Choosing N-representability conditions beyond P, Q and G: the valence electrons of GaF⁻ at 2.01 Å

GaF⁻, with its nuclei 2.01 Å apart along z. We keep 11 electrons in 8 delocalized ROHF/def2-SVP orbitals of the doublet, named by their main parts, and freeze the other 30. Filled in the mean field: 1 = s(F), 2 = pz(F) − s(Ga), 3 = px(F), 4 = py(F), 5 = pz(F) + s(Ga). Half filled: 6 = px(Ga). Empty: 7 = py(Ga), 8 = sp(Ga).

H = Σ h_pq E_pq + ½ Σ (pq|rs)(E_pq E_rs − δ_qr E_ps), where E_pq = a_p†a_q + b_p†b_q, and a and b annihilate up and down electrons. Our bounds are for this finite model, defined by these rounded integrals, with h_pq = h_qp, (pq|rs) = (qp|rs) = (rs|pq) and all others zero. Repulsion integrals under 12 were replaced by their mean field. All energies are in millihartree.
h11 = −7094, h22 = −5614, h33 = −6215, h44 = −6185, h55 = −3052, h66 = −2229, h77 = −2438, h88 = −3130, h12 = −91, h15 = 204, h18 = 592, h25 = −1258, h28 = −512, h36 = 486, h47 = 579, h58 = −797
(11|11) = 866, (11|22) = 710, (11|33) = 826, (11|44) = 821, (11|55) = 306, (11|66) = 219, (11|77) = 243, (11|88) = 367, (22|22) = 644, (22|33) = 662, (22|44) = 659, (22|55) = 313, (22|66) = 233, (22|77) = 260, (22|88) = 360, (33|33) = 849, (33|44) = 762, (33|55) = 293, (33|66) = 219, (33|77) = 236, (33|88) = 353, (44|44) = 839, (44|55) = 292, (44|66) = 214, (44|77) = 242, (44|88) = 352, (55|55) = 331, (55|66) = 275, (55|77) = 298, (55|88) = 302, (66|66) = 273, (66|77) = 259, (66|88) = 256, (77|77) = 316, (77|88) = 281, (88|88) = 327
(12|12) = 136, (13|13) = 165, (14|14) = 164, (15|15) = 29, (18|18) = 35, (23|23) = 34, (24|24) = 34, (25|25) = 95, (26|26) = 12, (27|27) = 15, (28|28) = 50, (34|34) = 41, (36|36) = 14, (38|38) = 12, (47|47) = 20, (48|48) = 12, (56|56) = 49, (57|57) = 55, (58|58) = 53, (67|67) = 16, (68|68) = 16, (78|78) = 20
(11|12) = 19, (11|15) = −34, (11|18) = −100, (11|25) = 213, (11|28) = 98, (11|36) = −82, (11|47) = −97, (11|58) = 118, (22|12) = 23, (22|15) = −18, (22|18) = −62, (22|25) = 167, (22|28) = 66, (22|36) = −57, (22|47) = −66, (22|58) = 97, (33|12) = 27, (33|15) = −29, (33|18) = −92, (33|25) = 193, (33|28) = 86, (33|36) = −86, (33|47) = −88, (33|58) = 109, (44|12) = 26, (44|15) = −29, (44|18) = −91, (44|25) = 191, (44|28) = 85, (44|36) = −74, (44|47) = −101, (44|58) = 109, (55|12) = −19, (55|18) = −15, (66|12) = −19, (66|25) = −26, (66|28) = −17, (77|12) = −24, (77|25) = −28, (77|28) = −22, (88|12) = −43, (88|15) = −22, (88|18) = −21, (88|25) = 21, (88|58) = 27
(12|15) = 58, (12|18) = 30, (12|25) = 20, (12|28) = 13, (12|47) = −13, (13|16) = −22, (13|38) = −20, (13|68) = 13, (14|17) = −26, (14|27) = −12, (14|48) = −19, (14|78) = 16, (15|18) = 23, (18|25) = −33, (18|28) = −28, (18|36) = 14, (18|47) = 17, (18|58) = −17, (23|35) = 14, (24|45) = 14, (25|28) = 47, (25|36) = −29, (25|47) = −35, (25|58) = 46, (26|56) = −21, (27|57) = −25, (28|36) = −18, (28|47) = −22, (36|47) = 14, (36|58) = −12, (47|58) = −14

How cheaply can we bound the energy E of the lowest doublet to within 0.15? The variational 2-RDM (two-electron reduced density matrix) lower bound, or bootstrap, is a semidefinite program. Its unknowns are the one- and two-body moments (expectation values), and it minimizes ⟨H⟩ under conditions that the true state meets. The moments that it finds, the minimizer, need not be those of any state. They can be taken real, and averaged over spin rotations and the changes of orbitals' signs that leave H unchanged. For an open shell, averaging over rotations makes the program smaller but the bound weaker. We start with the sum rules ⟨N⟩ = 11, ⟨E_pq N⟩ = 11⟨E_pq⟩ and ⟨S²⟩ = ¾, and with ⟨O†O⟩ ≥ 0 for every O that removes two electrons (the P condition), adds two (Q) or moves one (G). At each step we try further conditions, going on to larger ones, up to a limit, if none gains much. We shortlist them by their results, and from that list keep the cheapest that meets the target, or else the cheapest that gains at least three quarters as much as the best.

For orbital 1, say, α1 = a1†a1, β1 = b1†b1, α1′ = 1 − α1, n1 = E11, m1 = 2 − n1, q1 = n1 − 1, S1 is its spin, and z1, s1 and d1 project on zero, single and double occupation. A configuration lists the number of electrons in each orbital. The upper bound comes from a trial state, here the lowest doublet eigenvector, at −31615.274. Its main configurations, with their weights rounded down, are 22222100 97.1%, 22220120 1.1%, 22220102 0.36%, 21221120 0.30%, 20222102 0.14%, 21212111 0.14%. Numbers are computed in floating point unless they are called proved. Proved bounds are rounded outwards. Unproved energies and gains can be off by 1 in their last digit, as we round them so that they add up. Working uses the printed numbers, an expectation value given without working uses the unrounded moments, and a 0 may be a small number rounded.

Step 1. P, Q and G give −31617.322, which leaves a gap of 2.048. We show a few of the moments, rounded, in units of 10⁻⁴. We mostly pick ones that differ a lot from the trial state's, or that a test below depends on.
moment | meaning | trial state | minimizer
n7 | electrons in py(Ga) | 343 | 553
z5 | orbital 5 empty | 149 | 194
m5n7 | holes in orbital 5 times electrons in py(Ga) | 527 | 691
S5·S6 | spin correlation of orbital 5 and px(Ga) | 0 | 90
S5·S7 | spin correlation of orbital 5 and py(Ga) | 0 | 11
E52 | an electron from orbital 2 to orbital 5 | 69 | 85
E75² | a pair from orbital 5 to py(Ga) | −2097 | −2337
Against the trial state, the minimizer changes the terms of H that move no electrons by +5.23. Among the others, it saves most on moving an electron from orbital 2 to orbital 5 (−2.21), then a pair from orbital 5 to py(Ga) (−1.32), then a pair from orbital 2 to sp(Ga) (−1.16).

Erdahl's T1 condition is ⟨O†O + OO†⟩ ≥ 0 for any sum O of products of three annihilators. The three-body terms cancel. T2 is like T1, but for products of a creator followed by two annihilators. The negative eigenvalues of the whole T1 matrix, over spin orbitals, add up to −836 in those units, with most weight on products of the orbitals 567 (19%), 258 (16%), 578 (11%) and 558 (7%). Those of T2 add up to −2982, led by 5†56 (8%), 7†58 (8%), 5†57 (3%) and 8†58 (3%).

To find the numbered tests, we scan thousands of simple inequalities at the minimizer, and pick a few that it breaks, favouring short ones with a large estimated gain.

(1) While orbital 5 holds one electron, the other orbitals have spin 0 or 1, to make ½ in all. Then S5·S = ½(S² + S5² − (S − S5)²) is ¾ or −¼. So S5·S ≤ ¾ s5.
⟨S5·S⟩ = ⟨¾ s5 + S1·S5 + S2·S5 + S3·S5 + S4·S5 + S5·S6 + S5·S7 + S5·S8⟩ = ¾(51) + (−1) + (−19) + (−4) + (−7) + 90 + 11 + (−14) ≈ 94
⟨¾ s5 − S5·S⟩ = ¾(51) − 94 ≈ −56, which is impossible. The trial state gives 40. Mixing in 56/96 ≈ 58% of the trial state would repair it, so alone it can close at most that much of the gap.

(2) This tests the amplitude for moving an electron from orbital 2 to orbital 5 with the T1 operators u = b5a6a7, v = b2a6a7 and w = a5b6a7, writing (u,v) for ⟨u†v + vu†⟩.
(u,u) = ⟨β5α6α7 + β5′α6′α7′⟩ = ⟨¼ m5 + ¼ n7 − ¼ m5q6 − ¼ m5n7 + ¼ q6n7 − ⅓ S5·S6 − ⅓ S5·S7 + ⅓ S6·S7⟩ = ¼(438) + ¼(553) − ¼(18) − ¼(691) + ¼(−120) − ⅓(90) − ⅓(11) + ⅓(−46) = −8.5, which is already impossible
(v,v) = ⟨β2α6α7 + β2′α6′α7′⟩ = ⟨¼ m2 + ¼ n7 − ¼ m2q6 − ¼ m2n7 + ¼ q6n7 − ⅓ S2·S6 − ⅓ S2·S7 + ⅓ S6·S7⟩ = ¼(125) + ¼(553) − ¼(−12) − ¼(165) + ¼(−120) − ⅓(−26) − ⅓(−6) + ⅓(−46) ≈ 97
(w,w) = ⟨α5β6α7 + α5′β6′α7′⟩ = ⟨¼ m5 + ¼ n7 − ¼ m5q6 − ¼ m5n7 + ¼ q6n7 − ⅓ S5·S6 + ⅓ S5·S7 − ⅓ S6·S7⟩ = ¼(438) + ¼(553) − ¼(18) − ¼(691) + ¼(−120) − ⅓(90) + ⅓(11) − ⅓(−46) = 29.5
(u,v) = ⟨−b5†b2 + b5†b2α6 + b5†b2α7⟩ = ⟨−⅙ E52 + ⅓ E52q6 + ⅓ E52n7 + ⅙ E62E56 + ⅙ E72E57⟩ = −⅙(85) + ⅓(−16) + ⅓(225) + ⅙(70) + ⅙(−87) ≈ 53
(u,w) = ⟨−a5†b6†b5a6⟩ = ⟨⅔ S5·S6⟩ = ⅔(90) = 60
(v,w) = ⟨−a5†b6†b2a6⟩ = ⟨−⅙ E52 − ⅙ E52q6 − ⅓ E62E56⟩ = −⅙(85) − ⅙(−16) − ⅓(70) ≈ −35
For O = 2u − v − w, (O,O) = 4(−8.5) + 97 + 29.5 − 4(53) − 4(60) + 2(−35) = −429.5, which is impossible. The trial state gives 198.

(3) An odd number of electrons in px(Ga) leaves a net spin. With Y = q6 and T = 2 S5 − S6, Y + 2Tz is odd, so its square is at least 1, and averaging over rotations gives 3Y² + 4T² ≥ 3.
⟨Y²⟩ = ⟨1 − s6⟩ = 10000 − 9893 = 107
⟨T²⟩ = ⟨3 s5 + ¾ s6 − 4 S5·S6⟩ = 3(51) + ¾(9893) − 4(90) ≈ 7213
⟨3Y² + 4T² − 3⟩ = 3(107) + 4(7213) − 30000 = −827, which is impossible. The trial state gives 644. So alone it can close at most 827/1471 ≈ 56% of the gap.

T2′ extends T2 by letting each of its two squares add its own single annihilators, on any of the same orbitals, to O. Braces limit O to some orbitals. Three sets in braces give the orbitals for each of O's three factors. We can ask that a few orbitals have a positive reduced density matrix, with only the electron numbers and spins that the other orbitals can complete. Its higher moments are new unknowns, shared with any other condition on those orbitals.
A condition's cost is its number of Lagrange multipliers: one for an equation or inequality, and r(r + 1)/2 for each spin block with r rows, which makes 6304 for P, Q and G. Its least eigenvalue is that of its matrix at the current minimizer, in the moments' units, with a row for each distinct product of operators. Its gain is the rise in the bound when we add it and solve again. A density matrix has a row for each allowed state. Higher moments are chosen to make the least eigenvalue as large as possible, even where kept conditions share them.
To search for good orbitals for a type of condition, we estimate the gains of many choices, solve with up to three of the most promising, and list the best. Other candidates may just take the orbitals of a numbered test. In all we solve with 13 conditions, and list 10.
condition | cost | least eigenvalue | gain
(1) alone | 1 | – | 0.111
(3) alone | 1 | – | 0.114
(2) with any coefficients | 6 | −75 | 0.369
(1) for every choice of orbitals | 8 | – | 0.112
T1 on {2,5,8} | 37 | −17 | 0.147
T2 on {5,6} | 39 | −97 | 0.223
(3) for every choice of orbitals | 56 | – | 0.114
density matrix of {2,5,6} | 104 | −14 | 0.745
T2′ on {2,5}†{2,6}{5,6} | 231 | −144 | 0.715
density matrices of {2,5,6}, {3,5,6} and {5,6,8} | 312 | −14 | 0.760
We keep the density matrix of {2,5,6}, and the gap falls to 1.303.

Step 2.
moment | meaning | trial state | minimizer
n7 | electrons in py(Ga) | 343 | 481
q6 | excess electrons in px(Ga) | 29 | −20
m2n8 | holes in orbital 2 times electrons in sp(Ga) | 99 | 148
m5n8 | holes in orbital 5 times electrons in sp(Ga) | 176 | 292
E52 | an electron from orbital 2 to orbital 5 | 69 | 73

The negative eigenvalues of T1 add up to −524, led by 258 (18%), 578 (17%), 558 (9%) and 577 (6%). Those of T2 add up to −2269, led by 7†58 (7%), 5†57 (4%), 8†58 (4%) and 8†66 (3%).

(4) An odd number of electrons in orbitals 1, 2, 5 and 8 leaves a net spin. With Y = m1 + m2 + m5 − n8 − 1 and T = S1 + S2 + S5 + S8, Y + 2Tz is odd, so 3Y² + 4T² ≥ 3.
⟨Y²⟩ = ⟨1 − m1 − m2 − m5 + 3 n8 + 2 z1 + 2 z2 + 2 z5 + 2 d8 + 2 m1m2 + 2 m1m5 − 2 m1n8 + 2 m2m5 − 2 m2n8 − 2 m5n8⟩ = 10000 − 14 − 118 − 394 + 3(188) + 2(1) + 2(28) + 2(174) + 2(78) + 2(6) + 2(8) − 2(25) + 2(83) − 2(148) − 2(292) = 9864
⟨T²⟩ = ⟨¾ s1 + ¾ s2 + ¾ s5 + ¾ s8 + 2 S1·S2 + 2 S1·S5 + 2 S1·S8 + 2 S2·S5 + 2 S2·S8 + 2 S5·S8⟩ = ¾(12) + ¾(63) + ¾(46) + ¾(32) + 2(−4) + 2(−1) + 2(−3) + 2(−15) + 2(−16) + 2(−14) = 8.75
⟨3Y² + 4T² − 3⟩ = 3(9864) + 4(8.75) − 30000 = −373, which is impossible. The trial state gives 27.2.

(5) X = m3 + m4 − q6, or 5 less the electrons in px(F), py(F) and px(Ga), takes integer values, so X² ≥ X.
⟨X⟩ = ⟨m3 + m4 − q6⟩ = 48 + 74 − (−20) = 142
⟨X²⟩ = ⟨1 + m3 + m4 + 2 z3 + 2 z4 − s6 + 2 m3m4 − 2 m3q6 − 2 m4q6⟩ = 10000 + 48 + 74 + 2(2) + 2(5) − 9930 + 2(5) − 2(30) − 2(23) = 110
⟨½X(X − 1)⟩ = ½(110) − ½(142) = −16, which is impossible. The trial state gives 4.9.

We solve with 13 conditions, and list 9.
condition | cost | least eigenvalue | gain
(4) alone | 1 | – | 0.100
(5) for every choice of orbitals | 56 | – | 0.004
density matrix of {3,4,6} | 104 | −0.25 | 0.004
density matrix of {2,5,8} | 104 | −2.0 | 0.347
T1 on {2,5,7,8} | 220 | −31 | 0.211
density matrices of {2,5,6}, {3,5,6} and {5,6,8} | 312 | −2.2 | 0.015
density matrices of {2,5,7}, {2,5,8} and {3,6,8} | 312 | −2.4 | 0.468
T2′ on {5,8}†{2,5}{7,8} | 336 | −20 | 0.104
T2 on {2,5,8} | 423 | −12 | 0.168
The last addition has cut the gain of the density matrices of {2,5,6}, {3,5,6} and {5,6,8} from 0.760 to 0.015. We keep the density matrices of {2,5,7}, {2,5,8} and {3,6,8}, and the gap falls to 0.835.

Step 3.
moment | meaning | trial state | minimizer
d7 | py(Ga) doubly occupied | 149 | 165
S4·S6 | spin correlation of py(F) and px(Ga) | −1 | −27
S6·S7 | spin correlation of px(Ga) and py(Ga) | 1 | 51
E52 | an electron from orbital 2 to orbital 5 | 69 | 75
E85 | an electron from orbital 5 to sp(Ga) | 16 | 42

The negative eigenvalues of T1 add up to −294, led by 567 (19%), 477 (8%), 258 (7%) and 388 (6%). Those of T2 add up to −1959, led by 7†67 (4%), 5†38 (3%), 5†47 (3%) and 5†37 (3%).

(6) W = S4·S7 − 3 S6·S7 vanishes unless py(Ga) has an unpaired electron. If only orbital 4 has one too, W ≥ −¾, and if only 6 has, W ≥ −¾. If both have, W is −½ in the quartet and ½ ± ½√13 in the doublets. So, rounding down, W ≥ −(11/8) s7.
⟨(11/8) s7 + S4·S7 − 3 S6·S7⟩ = (11/8)(58) + (−29) − 3(51) ≈ −102, which is impossible. The trial state gives 25.3.

We solve with 17 conditions, and list 10.
condition | cost | least eigenvalue | gain
T2′ on {7}†{6}{7} | 22 | −40 | 0.015
T2 on {6,7} | 39 | −40 | 0.015
density matrix of {4,6,7} | 104 | −4.6 | 0.050
T1 on {1,2,5,8} | 220 | −4.0 | 0.050
density matrices of {3,6,7}, {4,6,7} and {6,7,8} | 312 | −4.6 | 0.057
(6) for every choice of orbitals | 336 | – | 0.018
density matrices of {2,6,7}, {3,6,7}, {4,6,7} and {6,7,8} | 416 | −4.6 | 0.057
density matrix of {5,6,7,8} | 847 | −1.3 | 0.257
T1 on {1,2,5,7,8} | 875 | −6.6 | 0.071
T2 on {3,4,6,7}†{4,7}{3,4,6} | 1200 | −45 | 0.039
We keep the density matrix of {5,6,7,8}, and the gap falls to 0.578.

Step 4.
moment | meaning | trial state | minimizer
n7 | electrons in py(Ga) | 343 | 384
m2n8 | holes in orbital 2 times electrons in sp(Ga) | 99 | 106
m5n8 | holes in orbital 5 times electrons in sp(Ga) | 176 | 195
S6·S7 | spin correlation of px(Ga) and py(Ga) | 1 | 15
E52 | an electron from orbital 2 to orbital 5 | 69 | 70
Against the trial state, the minimizer changes the terms of H that move no electrons by +1.75. Among the others, it saves most on moving an electron from orbital 2 to orbital 5 (−0.49), then two electrons from px(F) and orbital 5 to px(Ga) and sp(Ga) (−0.34), then an electron from orbital 5 to sp(Ga) (−0.23).

The negative eigenvalues of T1 add up to −107, led by 258 (11%), 667 (11%), 477 (9%) and 288 (7%). Those of T2 add up to −614, led by 8†66 (2%), 2†47 (2%), 8†68 (2%) and 7†28 (2%).

(7) An odd number of electrons in orbitals 2, 5 and 8 leaves a net spin. With Y = 2 m1 + m2 + m5 − n8 − 1 and T = S2 + S5 + S8, Y + 2Tz is odd, so 3Y² + 4T² ≥ 3.
⟨Y²⟩ = ⟨1 − m2 − m5 + 3 n8 + 8 z1 + 2 z2 + 2 z5 + 2 d8 + 4 m1m2 + 4 m1m5 − 4 m1n8 + 2 m2m5 − 2 m2n8 − 2 m5n8⟩ = 10000 − 101 − 368 + 3(180) + 8(1) + 2(19) + 2(154) + 2(67) + 4(5) + 4(3) − 4(23) + 2(37) − 2(106) − 2(195) = 9971
⟨T²⟩ = ⟨¾ s2 + ¾ s5 + ¾ s8 + 2 S2·S5 + 2 S2·S8 + 2 S5·S8⟩ = ¾(64) + ¾(59) + ¾(46) + 2(−25) + 2(−19) + 2(−14) = 10.75
⟨3Y² + 4T² − 3⟩ = 3(9971) + 4(10.75) − 30000 = −44, which is impossible. The trial state gives 29.3. So alone it can close at most 44/73.3 ≈ 60% of the gap.

Doublet or quartet limits O to that spin.
We solve with 18 conditions, and list 12.
condition | cost | least eigenvalue | gain
(7) alone | 1 | – | 0.015
density matrix of {2,6,8} | 104 | −0.59 | 0.013
T1 on {1,2,5,8} | 220 | −2.1 | 0.020
T2′ on {1,2,3,6,8}†{6}{6,8} | 340 | −2.2 | 0.001
density matrices of {2,6,8}, {3,4,7}, {3,6,7} and {4,5,7} | 416 | −0.69 | 0.044
T2 on {2,6,8} | 423 | −2.4 | 0.000
T1 on {8}{1,2,5,6,7}{1,2,5,6,7,8} | 520 | −2.3 | 0.021
density matrix of {1,2,5,8} | 847 | −0.08 | 0.062
T1 on {1,2,5,7,8} | 875 | −2.2 | 0.021
quartet T2 on {2,5,8}†{1,4,5,7,8}{2,4,5,7,8} | 1035 | −2.0 | 0.028
density matrices of {1,2,5,8} and {2,5,7,8} | 1694 | −0.11 | 0.160
T1 on {1,2,3,4,5,8} | 2695 | −2.1 | 0.024
We keep the density matrices of {1,2,5,8} and {2,5,7,8}, and the gap falls to 0.418.

Step 5.
moment | meaning | trial state | minimizer
n7 | electrons in py(Ga) | 343 | 375
S4·S6 | spin correlation of py(F) and px(Ga) | −1 | −11
S6·S7 | spin correlation of px(Ga) and py(Ga) | 1 | 13
E52 | an electron from orbital 2 to orbital 5 | 69 | 70
E63E85 | electrons from px(F) to px(Ga) and from orbital 5 to sp(Ga) | 330 | 445

The negative eigenvalues of T1 add up to −77, led by 477 (12%), 667 (11%), 288 (11%) and 566 (7%). Those of T2 add up to −407, led by 8†66 (3%), 7†67 (3%), 2†47 (2%) and 5†28 (2%).

We solve with 15 conditions, and list 10.
condition | cost | least eigenvalue | gain
density matrix of {2,4,5,7} | 847 | −0.12 | 0.051
density matrix of {1,2,5,8} | 847 | 0 | 0.000
T2 on {2,4,5,7} | 2380 | −2.0 | 0.019
T2′ on {2,5,8}†{3,5,6}{2,3,5,6,8} | 3079 | −7.2 | 0.016
T2 on {2,3,5,8}†{3,5,6,8}{2,3,5,6,8} | 5476 | −7.5 | 0.020
T1 on {2,5,6,8}{5,6,7,8}{1,2,3,4,6,7,8} | 6815 | −9.1 | 0.023
T1 on {2,3,4,5,6,7,8} | 6958 | −9.8 | 0.021
T2 on {1,2,4,5,7} | 9150 | −2.1 | 0.020
all of T1 | 15792 | −10 | 0.066
T2′ on {1,2,3,4,5,6,7,8}†{5,7,8}{2,5,6,7,8} | 19648 | −11 | 0.149
We keep T2′ on {1,2,3,4,5,6,7,8}†{5,7,8}{2,5,6,7,8}, and the gap falls to 0.269.

Step 6.
moment | meaning | trial state | minimizer
n7 | electrons in py(Ga) | 343 | 371
q6 | excess electrons in px(Ga) | 29 | 14
S6·S7 | spin correlation of px(Ga) and py(Ga) | 1 | 13
E85 | an electron from orbital 5 to sp(Ga) | 16 | 28
E63E85 | electrons from px(F) to px(Ga) and from orbital 5 to sp(Ga) | 330 | 385

The negative eigenvalues of T1 add up to −75, led by 477 (12%), 667 (12%), 288 (10%) and 566 (10%). Those of T2 add up to −238, led by 8†66 (7%), 5†47 (5%), 2†47 (4%) and 2†66 (3%).

The stability condition is ⟨[O†, [H, O]]⟩ ≥ 0 for every combination O of the E_pq, which keeps N and S and so can't lower the energy.
We solve with 8 conditions, and list 6.
condition | cost | least eigenvalue | gain
density matrices of {1,2,3}, {1,2,4}, {2,6,8} and {4,6,7} | 416 | −0.51 | 0.023
density matrix of {2,4,5,7} | 847 | −0.06 | 0.038
stability condition | 2080 | – | 0.000
T2′ on {2,3,4,5}†{6,7}{2,3,4,5,6} | 4582 | −1.1 | 0.006
all of T1 | 15792 | −13 | 0.041
T2 on {2,4,5,6,7,8}†{2,4,5,6,7,8}{2,3,4,5,6,7,8} | 49617 | −14 | 0.040
We keep the density matrix of {2,4,5,7}, and the gap falls to 0.231.

Step 7. The unit is now 10⁻⁵.
moment | meaning | trial state | minimizer
S2·S6 | spin correlation of orbital 2 and px(Ga) | −1 | −78
S6·S7 | spin correlation of px(Ga) and py(Ga) | 10 | 132
S6·S8 | spin correlation of px(Ga) and sp(Ga) | 2 | 72
E85 | an electron from orbital 5 to sp(Ga) | 162 | 274
E63E85 | electrons from px(F) to px(Ga) and from orbital 5 to sp(Ga) | 3298 | 3810
Against the trial state, the minimizer changes the terms of H that move no electrons by +0.669. Among the others, it saves most on moving an electron from orbital 5 to sp(Ga) (−0.137), then two electrons from px(F) and orbital 5 to px(Ga) and sp(Ga) (−0.123), then a pair from orbital 2 to sp(Ga) (−0.081).

The negative eigenvalues of T1 add up to −638, led by 667 (13%), 288 (12%), 278 (10%) and 566 (9%). Those of T2 add up to −1688, led by 8†66 (9%), 2†66 (5%), 6†68 (4%) and 5†28 (4%).

condition | cost | least eigenvalue | gain
density matrices of {1,2,3}, {1,2,4}, {2,6,8} and {4,6,7} | 416 | −5.4 | 0.019
T2′ on {1,2,3,5,8}†{3,6,8}{1,2,3,5,6} | 11983 | −75 | 0.023
all of T1 | 15792 | −114 | 0.032
T2 on {1,2,3,5,6,8} | 27531 | −141 | 0.034
We keep all of T1, and the gap falls to 0.199.

Step 8.
moment | meaning | trial state | minimizer
S2·S6 | spin correlation of orbital 2 and px(Ga) | −1 | −85
S6·S7 | spin correlation of px(Ga) and py(Ga) | 10 | 134
S6·S8 | spin correlation of px(Ga) and sp(Ga) | 2 | 73
E85 | an electron from orbital 5 to sp(Ga) | 162 | 269
E63E85 | electrons from px(F) to px(Ga) and from orbital 5 to sp(Ga) | 3298 | 3893

The negative eigenvalues of T2 add up to −614, led by 7†67 (6%), 2†26 (6%), 8†68 (6%) and 5†56 (4%).

We solve with 6 conditions, and list 5.
condition | cost | least eigenvalue | gain
density matrices of {1,2,3}, {1,2,4}, {1,2,6} and {4,6,7} | 416 | −3.9 | 0.008
density matrix of {3,4,6,7} | 847 | −1.3 | 0.029
stability condition | 2080 | – | 0.000
T2 on {1,2,5,6,8} | 9150 | −18 | 0.013
T2 on {1,2,3,5,6,8} | 27531 | −23 | 0.020
We keep the density matrix of {3,4,6,7}, and the gap falls to 0.170.

We stop here, at our limit of eight steps.

These eight additions cost 40091, and fall short of the target. Leaving out each addition in turn would lose 0.189, 0.017, 0.031, 0.032, 0.107, 0.032, 0.030 and 0.029. For comparison, P, Q and G would leave 0.877 with all of T1 at a cost of 15792, or 0.052 with all of T2′ at a cost of 164856.

For the member of the multiplet with Sz = S, which S₊ annihilates, instead of the average over rotations, P, Q and G alone would cost 18200 and leave an energy gap of 0.924.

For the conditions that we kept, the Lagrange multipliers write H as a constant plus terms with nonnegative expectation values (a sum-of-squares certificate, too long to print). Rounding them and the trial state, checking in exact arithmetic and rounding the result outwards proves −31615.445 ≤ E ≤ −31615.273.
Evaluating the certificate in the trial state shows where the remaining gap is, rounded so as to add up: 0.043 in Q, 0.026 in G, 0.013 in the density matrix of {2,5,6}, 0.002 in the density matrices of {2,5,7}, {2,5,8} and {3,6,8}, 0.018 in the density matrix of {5,6,7,8}, 0.007 in the density matrices of {1,2,5,8} and {2,5,7,8}, 0.035 in T2′ on {1,2,3,4,5,6,7,8}†{5,7,8}{2,5,6,7,8}, 0.006 in the density matrix of {2,4,5,7}, 0.009 in all of T1 and 0.011 in the density matrix of {3,4,6,7}. The other condition has under 0.001.